Four bosons in a box with two barriers, in one dimension

Four bosons (ħ = m = 1) move in the continuum between hard walls at x = ±2, in the potential v(x) = χ[−0.75, −0.25] + 0.5χ[0, 1], where χ is 1 on its interval and 0 elsewhere. They have the Rydberg-dressed repulsion w(r) = 2/[1 + r⁶]. E is the lowest level, and E′ the second level.

Bounds, including those on one-particle levels, are rounded outwards (lower ones down, upper ones up). Tabulated gaps come from the printed numbers.

The lowest one-particle levels are:
orbital | free wavenumber | energy to first order in v | certified at least
1 | (1/4)π | 0.308 + 0.416 | 0.705
2 | (1/2)π | 1.234 + 0.250 | 1.462
3 | (3/4)π | 2.776 + 0.154 | 2.940
4 | π | 4.935 + 0.330 | 5.274
5 | (5/4)π | 7.711 + 0.224 | 7.931
Dropping w gives E ≥ 4 × 0.705 = 2.820.

A preliminary trial state gives E ≤ 8.45. Bazley's inequality w ≥ P[P(w + c)⁻¹P]⁻¹P − c holds for any projection P and shift c > 0. If P keeps the orbital products with energy under the cutoff 8.45 + 6c, all others stay at or above 8.45, and a finite matrix gives the bound. Projected singly, the pairs in the orbitals (1,1,1,1), even or odd under exchange, would trade means for harmonic means:
pair | number | ⟨w⟩ | 1/⟨1/(w + 0.15)⟩ − 0.15
(1,1) even | 6 | 1.233 | 0.468
First order is about 2.820 + 6 × 1.233 ≈ 10.218. The cutoff 9.35 keeps 15 states and gives 8.059. The best trial state's main configurations in the first eight orbitals have these uncertified weights.
orbitals | energy | in that matrix's lowest state | in the best trial state
(1,1,1,1) | 4 × 0.705 = 2.820 | 0.5038 | 0.5483
(1,1,1,3) | 3 × 0.705 + 2.940 = 5.055 | 0.2402 | 0.2028
(1,1,2,2) | 2 × 0.705 + 2 × 1.462 = 4.334 | 0.1964 | 0.1815
(2,2,2,2) | 4 × 1.462 = 5.848 | 0.0485 | 0.0457
(1,2,2,3) | 0.705 + 2 × 1.462 + 2.940 = 6.569 | 0.0023 | 0.0041
(1,1,2,4) | 2 × 0.705 + 1.462 + 5.274 = 8.146 | 0.0044 | 0.0033
(1,1,1,5) | 3 × 0.705 + 7.931 = 10.046 | left out | 0.0028
all others | – | 0.0044 | 0.0115

Rayleigh–Ritz gives upper bounds, and gaps are relative to w's effect, 5.63.
c | cutoff | states | lower | upper | gap | time
0.15 | 9.35 | 15 | 8.05 | 8.50 | 8.0% | 30 ms
1 | 14.45 | 38 | 8.395 | 8.454 | 1.0% | 30 ms
3 | 26.45 | 123 | 8.4397 | 8.4473 | 0.13% | 40 ms
7 | 50.45 | 429 | 8.44565 | 8.44620 | 0.0098% | 0.11 s
15 | 98.45 | 1561 | 8.446072 | 8.446128 | 0.00099% | 2.3 s
So 8.446072 ≤ E ≤ 8.446128. Even without w, the enclosures of the orbital energies would leave a gap of 5.9×10⁻⁵. The trial state has ⟨Σw⟩ ≈ 4.65 and largest natural occupations 3.389, 0.566, 0.040, 0.003.

The same method encloses the other states.
state | bound without w | main orbitals and weight | lower | upper | minus E
second level | 3.577 | (1,1,1,2), 43% | 9.913218 | 9.913275 | [1.467090, 1.467203]
third level | 4.334 | (2,2,2,2), 58% | 10.59116 | 10.59136 | [2.145032, 2.145288]

Other repulsions give:
w | E | E′ − E
0.2/[1 + r⁶] | [3.53620, 3.53627] | [0.85559, 0.85573]
0.5/[1 + r⁶] | [4.51307, 4.51315] | [0.99438, 0.99456]
1/[1 + r⁶] | [5.95625, 5.95645] | [1.17893, 1.17934]
3/[1 + r⁶] | [10.66757, 10.66848] | [1.69822, 1.70033]